Moment bounds for a ligand-bridged ring of ions of spin 1, 1/2 and 1/2, with an extra electron

The cluster has seven orbitals and 11 electrons, with model parameters in eV:
- ion A: orbitals d₁ and d₂ at ε = −1.8; U = 4, J = 0.6
- ligands L, M and P: orbital p at ε = 0; no interaction
- ions B and C: orbital d₁ at ε = 1; U = 4
Each atom has Σ εᵢnᵢ + U Σ nᵢ↑nᵢ↓, plus Kanamori's (U − 5J/2)nᵢnⱼ − 2J Sᵢ·Sⱼ + J(c†ᵢ↑c†ᵢ↓cⱼ↓cⱼ↑ + h.c.) for each pair of its orbitals. The hopping −t Σσ (c†ᵢσ cⱼσ + h.c.) has t = 1.2 for A(d₁)–L(p), B(d₁)–L(p), B(d₁)–M(p), C(d₁)–M(p), C(d₁)–P(p) and A(d₁)–P(p); t = −0.3 for L(p)–M(p), M(p)–P(p) and P(p)–L(p).

E(S) is this finite model's lowest energy with total spin S, measured from 5.6 eV, the rounded minimum without hopping. Do high-degree operators on single atoms or bilinears between atoms give the better lower bound?

Bounds are rounded outwards (lower ones down, upper ones up). Gaps and percentages come from the printed numbers, and those marked ≤ are rounded up.

Writing n(s) for n electrons with spin s, the interacting atoms have these lowest energies at and near their fillings:
- A: 1(1/2) at −1.8; 2(0) at −0.2; 2(1) at −1.4; 3(1/2) at 3.6
- B and C: 0(0) at 0; 1(1/2) at 1; 2(0) at 6

Without hopping, a lowest state has 2(1) on A, 2(0) on L, 1(1/2) on B, 2(0) on M, 2(0) on C and 2(0) on P, at −1.4 + 1 + 6. With it, numerical eigenvectors give E(1/2) ≤ −1.7413 and E(3/2) ≤ −1.4369. For certified lower bounds we minimize ⟨H⟩ over symmetric moments that make ⟨X†Y⟩ positive semidefinite for X and Y in one list for the whole cluster, in a state annihilated by Σnᵢ − 11, by the total Sᶻ − S and S⁺, and by operators that lead to an impossible sector. The list always has 1, c, c† and the bilinears within each atom.

One route adds the bilinears between atoms, which gives the D, Q and G conditions. The other makes each interacting atom's density matrix positive, and adds the spin-½ parts of its cubic operators c†cc and quintic ones c†c†ccc, with adjoints, in which just one orbital, a hopping one, appears an odd number of times. For example, with A's orbitals numbered in order, the commutator of c₁↑ with that atom's energy is −1.8c₁↑ + 4n₁↓c₁↑ + 2.2n₂↑c₁↑ + 2.8n₂↓c₁↑ − 0.6S⁻₂c₁↓ + 0.6c†₁↓c₂↓c₂↑. Spin dressing adds Sᶻc↑ + S⁻c↓, with an ion's spin and another atom's hopping electron.

constraints | moments for each S | seconds | E(1/2) ≥ | E(3/2) ≥ | gap/|E(1/2)|
atomic density matrices | 114, 114 | 0.2 | −2.371 | −1.553 | 36%
those + cubic | 158, 158 | 0.4 | −1.922 | −1.4370 | 10%
those + cubic + quintic | 190, 190 | 0.7 | −1.886 | −1.4370 | 8.3%
DQG | 595, 595 | 2.2 | −1.8104 | −1.4370 | 4.0%
DQG + atomic density matrices | 600, 600 | 4.4 | −1.7853 | −1.4370 | 2.5%
both routes | 642, 642 | 4.3 | −1.7720 | −1.4370 | 1.8%
both + spin dressing | 860, 860 | 10 | −1.7608 | −1.4370 | 1.1%

For the doublet, which hopping takes down to −1.74 eV, the atomic route leaves 2.1 times the gap that DQG does. The trial states put the quartet 304.4 meV above the doublet, and the table proves at least 304.3 meV. These are some uncertified optimal moments for S = 1/2, each rounded on its own, where a hop is Σσ (c†c + h.c.).

mean of | first row | with cubic | DQG | last row | trial state, symmetrized
electrons in A(d₁) | 1.000 | 1.032 | 1.365 | 1.326 | 1.459
electrons in A(d₂) | 2.000 | 1.819 | 1.180 | 1.298 | 1.000
electrons in L(p) | 1.880 | 1.886 | 1.906 | 1.898 | 1.898
electrons in B(d₁) | 1.184 | 1.248 | 1.373 | 1.345 | 1.426
electrons in M(p) | 1.871 | 1.881 | 1.898 | 1.891 | 1.893
spin squared on A | 0.750 | 0.848 | 1.263 | 1.164 | 1.386
spin squared on B | 0.612 | 0.554 | 0.461 | 0.480 | 0.419
hop A(d₁)–L(p) | 0.587 | 0.538 | 0.405 | 0.446 | 0.430
hop L(p)–B(d₁) | 0.507 | 0.460 | 0.434 | 0.453 | 0.447
hop L(p)–M(p) | −0.196 | −0.175 | −0.176 | −0.186 | −0.198
hop L(p)–P(p) | −0.213 | −0.188 | −0.165 | −0.182 | −0.194
spin product of A and B | −0.180 | −0.283 | −0.248 | −0.200 | −0.231

Scaling every hopping changes the comparison as follows, leaving out S = 3/2 (within 1 meV throughout).

S | factor | E(S) ≤ | with cubic | gap | DQG | gap
1/2 | 0.25 | −0.1070 | −0.1112 | 3.9% | −0.355 | 232%
1/2 | 0.5 | −0.4347 | −0.4618 | 6.2% | −0.620 | 43%
1/2 | 2 | −6.42744 | −6.629 | 3.1% | −6.42746 | ≤0.01%
1/2 | 4 | −18.29637 | −18.403 | 0.58% | −18.29638 | ≤0.01%